Bounds on BeH₆⁸⁺ (centred octahedron, R = 2.5 bohr) carried over from other molecules

Two electrons move in the continuum around fixed nuclei: H(1) and H(2) are the poles of a regular octahedron and H(3), H(4), H(5) and H(6) go round its equator, all at a distance R from Be at its centre, where R = 2.5. In atomic units Ĥ = h₁ + h₂ + 1/r₁₂, with h = −∇²/2 − 4/r_Be − 1/r_H(1) − 1/r_H(2) − 1/r_H(3) − 1/r_H(4) − 1/r_H(5) − 1/r_H(6). Energies omit the nuclear repulsion, 6·4/2.5 + 12·1/3.536 + 3·1/5 ≈ 13.594. The point group is Oh, with Be at (0, 0, 0) and H(1) at (0, 2.50, 0) and the others placed by symmetry. How well do certified results for other charges and sizes bound the energy E of its lowest singlet and triplet, with no new integral?

Bounds are rounded outwards (lower ones down, upper ones up), with L/κ and its weighted sum rounded down and the cost of missing charge up. Percentages come from the printed numbers.

Let another molecule have the certified lower bound L, and fit on some of these centres when enlarged κ times. Scaling gives κT − ΣZ/r + 1/r₁₂ ≥ L/κ with its charges Z, where T is the kinetic energy. Averaging over equivalent placings shares those charges out. From a library of solved molecules of comparable charge and size, a linear program picks some, with weights w that use no more repulsion than Ĥ has (Σw ≤ 1), and leave a share t = 1 − Σwκ ≥ 0 of T. If charges totalling z are missing once w is rounded down, they and tT are bounded like a hydrogenic atom, which costs z²/t for singlets and 5z²/(8t) for triplets. Then E is at least Σ wL/κ less that cost. Each row names a molecule, its charges and the centres that it is put on, and κ is the first two centres' distance here over that in the molecule (rounded up if irrational).

singlets of diatomics | L | κ | Z at Be | Z at H(1) | L/κ | w
N₂¹²⁺ (7, 7) on Be, H(1) | −57.682 | 2.5/1.5 = 5/3 | 7 | 7/6 | −34.610 | 0.46
weighted sum |  | 23/30 | 3.22 | 161/300 | −15.9206 | 0.46

With z = 0.78 + 6·139/300 and t = 7/30, E ≥ −15.9206 − 54.3155 = −70.2361.

singlets of up to five centres | L | κ | Z at Be | Z at H(1) | L/κ | w
He₄H⁷⁺ (1, 2, 2, 2, 2) on Be, H(1), H(3), H(2), H(5) | −7.796 | 2.5/2.5 = 1 | 1 | 4/3 | −7.796 | 0.75
weighted sum |  | 0.75 | 0.75 | 1 | −5.8470 | 0.75

With z = 3.25 and t = 0.25, E ≥ −5.8470 − 42.2500 = −48.0970.

singlets of up to seven centres | L | κ | Z at Be | Z at H(1) | L/κ | w
LiH₆⁷⁺ (3, 1, 1, 1, 1, 1, 1) on Be, H(1), H(2), H(3), H(4), H(5), H(6) | −11.281 | 2.5/3 = 5/6 | 3 | 1 | −13.538 | 1
weighted sum |  | 5/6 | 3 | 1 | −13.5380 | 1

With z = 1 and t = 1/6, E ≥ −13.5380 − 6.0000 = −19.5380. From above, the library's best singlet trial function for this shape, that of LiH₆⁷⁺ (3, 1, 1, 1, 1, 1, 1) on Be, H(1), H(2), H(3), H(4), H(5), H(6), with κ = 5/6, has T ≤ 7.280, 1/r₁₂ ≤ 1.568 and Σ1/r ≥ 5.375 at Be and 0.666 at H(1)/H(2)/H(3)/H(4)/H(5)/H(6), so E ≤ 7.280/(5/6)² + (1.568 − 4·5.375 − 6·0.666)/(5/6) ≤ −18.230.

triplets of diatomics | L | κ | Z at Be | Z at H(1) | L/κ | w
N₂¹²⁺ (7, 7) on Be, H(1) | −57.681 | 2.5/1.5 = 5/3 | 7 | 7/6 | −34.609 | 0.425
weighted sum |  | 17/24 | 2.975 | 119/240 | −14.7089 | 0.425

With z = 1.025 + 6·121/240 and t = 7/24, E ≥ −14.7089 − 35.1483 = −49.8572.

triplets of up to five centres | L | κ | Z at Be | Z at H(1) | L/κ | w
He₄H⁷⁺ (1, 2, 2, 2, 2) on Be, H(1), H(3), H(2), H(5) | −7.764 | 2.5/2.5 = 1 | 1 | 4/3 | −7.764 | 0.75
weighted sum |  | 0.75 | 0.75 | 1 | −5.8230 | 0.75

With z = 3.25 and t = 0.25, E ≥ −5.8230 − 26.4063 = −32.2293.

triplets of up to seven centres | L | κ | Z at Be | Z at H(1) | L/κ | w
LiH₆⁷⁺ (3, 1, 1, 1, 1, 1, 1) on Be, H(1), H(2), H(3), H(4), H(5), H(6) | −9.112 | 2.5/3 = 5/6 | 3 | 1 | −10.935 | 1
weighted sum |  | 5/6 | 3 | 1 | −10.9350 | 1

With z = 1 and t = 1/6, E ≥ −10.9350 − 3.7500 = −14.6850. From above, the library's best triplet trial function for this shape, that of LiH₆⁷⁺ (3, 1, 1, 1, 1, 1, 1) on Be, H(1), H(2), H(3), H(4), H(5), H(6), with κ = 5/6, has T ≤ 5.301, 1/r₁₂ ≤ 0.490 and Σ1/r ≥ 3.601 at Be and 0.681 at H(1)/H(2)/H(3)/H(4)/H(5)/H(6), so E ≤ 5.301/(5/6)² + (0.490 − 4·3.601 − 6·0.681)/(5/6) ≤ −13.966.

Solving this system directly shows the losses. In brackets is each bound's distance from the direct upper bound, relative to the ionization energy (the ion's ground energy, from a separate trial function, less this level's upper bound: −10.400 + 18.455 = 8.055 for ¹A₁g, −10.400 + 14.093 = 3.693 for ³A₁g):

spin | direct enclosure | direct, without electron repulsion | carried lower bounds | carried upper bound
singlet | [−18.4556088, −18.4555821] | −20.804 (29%) | −70.2361 (643%), −48.0970 (368%), −19.5380 (13%) | −18.230 (2.8%)
triplet | [−14.093886, −14.093481] | −14.806 (19%) | −49.8572 (968%), −32.2293 (491%), −14.6850 (16%) | −13.966 (3.5%)

The carried bounds alone put the triplet at least 3.5450 above the singlet.